Masses 1, 1, 1 and 2 with charges 1, 1, 1 and 1 in a 3D trap, at coupling 0.2

In the 3D continuum (ħ = 1), with no exchange symmetry imposed,
H = p₁²/2 + p₂²/2 + p₃²/2 + p₄²/4 + r₁²/2 + r₂²/2 + r₃²/2 + r₄²/2 + 0.2/r₁₂ + 0.2/r₁₃ + 0.2/r₁₄ + 0.2/r₂₃ + 0.2/r₂₄ + 0.2/r₃₄.
Bound the lowest energy E.

Final and intermediate bounds are rounded outwards (lower ones down, upper ones up), with their coefficients rounded in the safe direction. Gaps come from the printed bounds.

1. No repulsion. Dropping the positive repulsion leaves independent oscillators, so E ≥ (3/2)(1 + 1 + 1 + √2/2) ≥ 5.560.

2. Tangents. By convexity in r², g/r ≥ 3g/(2d) − gr²/(2d³):
d = 1.8: 0.2/r₁₂ ≥ 0.1666 − 0.035r₁₂²/2
d = 1.8: 0.2/r₁₃ ≥ 0.1666 − 0.035r₁₃²/2
d = 1.7: 0.2/r₁₄ ≥ 0.1764 − 0.041r₁₄²/2
d = 2: 0.2/r₂₃ ≥ 0.15 − 0.025r₂₃²/2
d = 1.7: 0.2/r₂₄ ≥ 0.1764 − 0.041r₂₄²/2
d = 1.7: 0.2/r₃₄ ≥ 0.1764 − 0.041r₃₄²/2
The potential is then at least 1.0124 + Σ Kᵢⱼrᵢ·rⱼ/2, with K = [0.889, 0.035, 0.035, 0.041; 0.035, 0.899, 0.025, 0.041; 0.035, 0.025, 0.899, 0.041; 0.041, 0.041, 0.041, 0.877].

3. A sum of squares. For symmetric B and the mass matrix M, Σ ‖(∇ⱼ + (Br)ⱼ)ψ‖²/(2mⱼ) ≥ 0 says that the kinetic energy plus r·BM⁻¹Br/2 is at least (3/2)Σ Bᵢᵢ/mᵢ. B = [0.93, 0.02, 0.02, 0.03; 0.02, 0.93, 0.01, 0.03; 0.02, 0.01, 0.93, 0.03; 0.03, 0.03, 0.03, 1.3] leaves
K − BM⁻¹B = [0.02285, −0.00285, −0.00285, −0.0076; −0.00285, 0.03315, 0.00555, −0.0073; −0.00285, 0.00555, 0.03315, −0.0073; −0.0076, −0.0073, −0.0073, 0.0293],
which is diagonally dominant, hence nonnegative. Dropping it, E ≥ 1.0124 + (3/2)(0.93 + 0.93 + 0.93 + 1.3/2) ≥ 6.172.

4. A Gaussian trial state. In exp(−r·Cr/20), ⟨pᵢ²⟩ = 0.15Cᵢᵢ, and each Cartesian component has the covariance 5C⁻¹. A component of rᵢⱼ has the variance σ² = 5(C⁻¹ᵢᵢ + C⁻¹ⱼⱼ − 2C⁻¹ᵢⱼ), and ⟨1/rᵢⱼ⟩ = √(2/π)/σ. Take C = [9, 0, 0, 0; 0, 9, 0, 0; 0, 0, 9, 0; 0, 0, 0, 13], whose leading minors are 9, 81, 729, 9477, with C⁻¹ = [1053, 0, 0, 0; 0, 1053, 0, 0; 0, 0, 1053, 0; 0, 0, 0, 729]/9477.
Kinetic energy: 0.075(9 + 9 + 9 + 13/2) = 2.5125
Trap: (15/2)(1053 + 1053 + 1053 + 729)/9477 ≤ 3.0770
Repulsion: √(3790.8/π)·(0.2/√2106 + 0.2/√2106 + 0.2/√1782 + 0.2/√2106 + 0.2/√1782 + 0.2/√1782) ≤ 0.9479
So E ≤ 2.5125 + 3.0770 + 0.9479 ≤ 6.538.

Result: 6.172 ≤ E ≤ 6.538. The gap is 37.4% of the trial energy's rise above step 1, 0.978.

Second case. With no exchange symmetry imposed,
H = p₁²/2 + p₂²/2 + p₃²/2 + p₄²/4 + r₁²/2 + r₂²/2 + r₃²/2 + r₄²/2 + 0.5/r₁₂ + 0.5/r₁₃ + 0.5/r₁₄ + 0.5/r₂₃ + 0.5/r₂₄ + 0.5/r₃₄.

1. No repulsion. As in the last case.

2. Tangents. By convexity in r², g/r ≥ 3g/(2d) − gr²/(2d³):
d = 2: 0.5/r₁₂ ≥ 0.375 − 0.063r₁₂²/2
d = 2: 0.5/r₁₃ ≥ 0.375 − 0.063r₁₃²/2
d = 1.8: 0.5/r₁₄ ≥ 0.4166 − 0.086r₁₄²/2
d = 2: 0.5/r₂₃ ≥ 0.375 − 0.063r₂₃²/2
d = 1.8: 0.5/r₂₄ ≥ 0.4166 − 0.086r₂₄²/2
d = 2: 0.5/r₃₄ ≥ 0.375 − 0.063r₃₄²/2
The potential is then at least 2.3332 + Σ Kᵢⱼrᵢ·rⱼ/2, with K = [0.788, 0.063, 0.063, 0.086; 0.063, 0.788, 0.063, 0.086; 0.063, 0.063, 0.811, 0.063; 0.086, 0.086, 0.063, 0.765].

3. A sum of squares. B = [0.87, 0.03, 0.03, 0.06; 0.03, 0.87, 0.03, 0.06; 0.03, 0.03, 0.88, 0.04; 0.06, 0.06, 0.04, 1.21] leaves
K − BM⁻¹B = [0.0275, 0.0081, 0.0084, −0.0055; 0.0081, 0.0275, 0.0084, −0.0055; 0.0084, 0.0084, 0.034, 0; −0.0055, −0.0055, 0, 0.02415],
which is diagonally dominant, hence nonnegative. Dropping it, E ≥ 2.3332 + (3/2)(0.87 + 0.87 + 0.88 + 1.21/2) ≥ 7.170.

4. A Gaussian trial state. Take C = [8, 1, 1, 1; 1, 8, 1, 1; 1, 1, 8, 1; 1, 1, 1, 11], whose leading minors are 8, 63, 490, 5243, with C⁻¹ = [679, −70, −70, −49; −70, 679, −70, −49; −70, −70, 679, −49; −49, −49, −49, 490]/5243.
Kinetic energy: 0.075(8 + 8 + 8 + 11/2) = 2.2125
Trap: (15/2)(679 + 679 + 679 + 490)/5243 ≤ 3.6149
Repulsion: √(2097.2/π)·(0.5/√1498 + 0.5/√1498 + 0.5/√1267 + 0.5/√1498 + 0.5/√1267 + 0.5/√1267) ≤ 2.0902
So E ≤ 2.2125 + 3.6149 + 2.0902 ≤ 7.918.

Result: 7.170 ≤ E ≤ 7.918. The gap is 31.7% of the trial energy's rise above step 1, 2.358.

Third case. With no exchange symmetry imposed,
H = p₁²/2 + p₂²/2 + p₃²/2 + p₄²/4 + r₁²/2 + r₂²/2 + r₃²/2 + r₄²/2 + 1/r₁₂ + 1/r₁₃ + 1/r₁₄ + 1/r₂₃ + 1/r₂₄ + 1/r₃₄.

1. No repulsion. As in the last case.

2. Tangents. By convexity in r², g/r ≥ 3g/(2d) − gr²/(2d³):
d = 2: 1/r₁₂ ≥ 0.75 − 0.125r₁₂²/2
d = 2: 1/r₁₃ ≥ 0.75 − 0.125r₁₃²/2
d = 2: 1/r₁₄ ≥ 0.75 − 0.125r₁₄²/2
d = 2: 1/r₂₃ ≥ 0.75 − 0.125r₂₃²/2
d = 2: 1/r₂₄ ≥ 0.75 − 0.125r₂₄²/2
d = 2: 1/r₃₄ ≥ 0.75 − 0.125r₃₄²/2
The potential is then at least 4.5 + Σ Kᵢⱼrᵢ·rⱼ/2, with K = [0.625, 0.125, 0.125, 0.125; 0.125, 0.625, 0.125, 0.125; 0.125, 0.125, 0.625, 0.125; 0.125, 0.125, 0.125, 0.625].

3. A sum of squares. B = [0.76, 0.08, 0.08, 0.09; 0.08, 0.76, 0.08, 0.09; 0.08, 0.08, 0.76, 0.09; 0.09, 0.09, 0.09, 1.07] leaves
K − BM⁻¹B = [0.03055, −0.00705, −0.00705, −0.00595; −0.00705, 0.03055, −0.00705, −0.00595; −0.00705, −0.00705, 0.03055, −0.00595; −0.00595, −0.00595, −0.00595, 0.02825],
which is diagonally dominant, hence nonnegative. Dropping it, E ≥ 4.5 + (3/2)(0.76 + 0.76 + 0.76 + 1.07/2) ≥ 8.722.

4. A Gaussian trial state. Take C = [7, 1, 1, 1; 1, 7, 1, 1; 1, 1, 7, 1; 1, 1, 1, 10], whose leading minors are 7, 48, 324, 3132, with C⁻¹ = [468, −54, −54, −36; −54, 468, −54, −36; −54, −54, 468, −36; −36, −36, −36, 324]/3132.
Kinetic energy: 0.075(7 + 7 + 7 + 10/2) = 1.95
Trap: (15/2)(468 + 468 + 468 + 324)/3132 ≤ 4.1380
Repulsion: √(1252.8/π)·(1/√1044 + 1/√1044 + 1/√864 + 1/√1044 + 1/√864 + 1/√864) ≤ 3.8923
So E ≤ 1.95 + 4.1380 + 3.8923 ≤ 9.981.

Result: 8.722 ≤ E ≤ 9.981. The gap is 28.5% of the trial energy's rise above step 1, 4.421.